Frustrating spins 1 on a square pyramid

All 5 sites have spin s = 1. H = Σ J Sᵢ·Sⱼ over 8 bonds:
J = 2 on 2–5, 4–5
J = 1 on 1–2, 1–4, 2–3, 3–4
J = x on 1–5, 3–5
As x rises from 0, bound the first point x* at which the ground state's total spin changes.

Bounds are rounded outwards (lower ones down, upper ones up), and the intercepts and slopes of the states' lines are rounded up. Percentages come from the printed bounds.

Write H = A + xB. For x ≤ 0, Lieb–Mattis applies to the sublattices {1,3,5} and {2,4}, of spins 3×1 = 3 and 2×1 = 2, so S = 1. Let E be the lowest energy with S = 1, and F that of the other 5 sectors. Certified diagonalization (<0.1 s) gives, at x = 0:
S | multiplets | energy ≥ | slope ⟨B⟩ ≤
0 | 6 | −9.001 | 1.001
1 | 15 | −10.796 | 1.920
2 | 15 | −8.359 | 1.759
3 | 10 | −4.606 | 1.534
4 | 4 | 0.763 | 1.619
The one sector left out has energy ≥ 7.999.

Split B into solvable pieces, with S(…) summing spins:
  S₅·S(1,3) ≥ −1×(2 + 1) = −3
So B ≥ −3. By Weyl, F ≥ −9.001 − 3x while E's state at x = 0 gives E ≤ −10.795 + 1.92x, so x* ≥ 1.794/4.92 ≥ 0.364.

E and F are concave, so they lie above their chords and below their states' lines ⟨A⟩ + x⟨B⟩. The spin holds while one of E's lines is under F's chords, and has changed once one of F's lines is under E's chords.
x = 2: E ≥ −9.001 with line −5.999 − 1.499x, and F ≥ −9.001 (S = 0) with line −6.999 − 0.999x.
  −10.795 + 1.92x minus F's chord is −1.794 at 0 and 2.046 at 2, so x* ≥ 2×1.794/3.84 ≥ 0.93.
x = 1: E ≥ −9.001 with line −10.499 + 1.501x, and F ≥ −8.001 (S = 0) with line −6.999 − 0.999x.
  [0, 1] is safe: at worst, at 1, −8.998 < −8.001.
  −10.499 + 1.501x minus F's chord is −0.997 at 1 and 1.504 at 2, so x* ≥ 1 + 1×0.997/2.501 ≥ 1.39.
x = 1.5: E ≥ −8.559 with line −8.517 − 0.027x, and F ≥ −8.501 (S = 0) with line −6.999 − 0.999x.
  [1, 1.5] is safe: at worst, at 1.5, −8.557 < −8.501.
  −8.517 − 0.027x minus F's chord is −0.0565 at 1.5 and 0.43 at 2, so x* ≥ 1.5 + 0.5×0.0565/0.4865 ≥ 1.55.
x = 1.8: E ≥ −8.74 with line −6.794 − 1.08x, and F ≥ −8.801 (S = 0) with line −6.999 − 0.999x.
  −6.999 − 0.999x minus E's chord is 0.0615 at 1.5 and −0.0572 at 1.8, so x* ≤ 1.5 + 0.3×0.0615/0.1187 ≤ 1.656.
x = 1.6: E ≥ −8.5825 with line −7.8748 − 0.4422x, and F ≥ −8.6001 (S = 0) with line −6.9999 − 0.9999x.
  −7.8748 − 0.4422x minus F's chord is −0.0371 at 1.5 and 0.01778 at 1.6, so x* ≥ 1.5 + 0.1×0.0371/0.05488 ≥ 1.5676.
  −6.9999 − 0.9999x minus E's chord is 0.05925 at 1.5 and −0.01724 at 1.6, so x* ≤ 1.5 + 0.1×0.05925/0.07649 ≤ 1.5775.
x = 1.57: E ≥ −8.571 with line −8.0639 − 0.3229x, and F ≥ −8.5701 (S = 0) with line −6.9999 − 0.9999x.
  [1.5, 1.57] is safe: at worst, at 1.57, −8.5708 < −8.5701.
  −8.0639 − 0.3229x minus F's chord is −0.000753 at 1.57 and 0.01956 at 1.6, so x* ≥ 1.57 + 0.03×0.000753/0.020313 ≥ 1.5711.
  −6.9999 − 0.9999x minus E's chord is 0.001257 at 1.57 and −0.01724 at 1.6, so x* ≤ 1.57 + 0.03×0.001257/0.018497 ≤ 1.5721.

So 1.5711 ≤ x* ≤ 1.5721. The width is 0.064% of the lower end, and Weyl's bound reached 23% of that end. To first order in x, S = 0 would cross at (−9.001 + 10.796)/(1.92 − 1.001) ≈ 1.95. Classical spins start to cant near 1.00. Further diagonalization finds a ground state with S = 0 at x = 1.58; S = 0 or 1 (tied to rounding) at x = 2; S = 1 at x = 3, 5 and 10.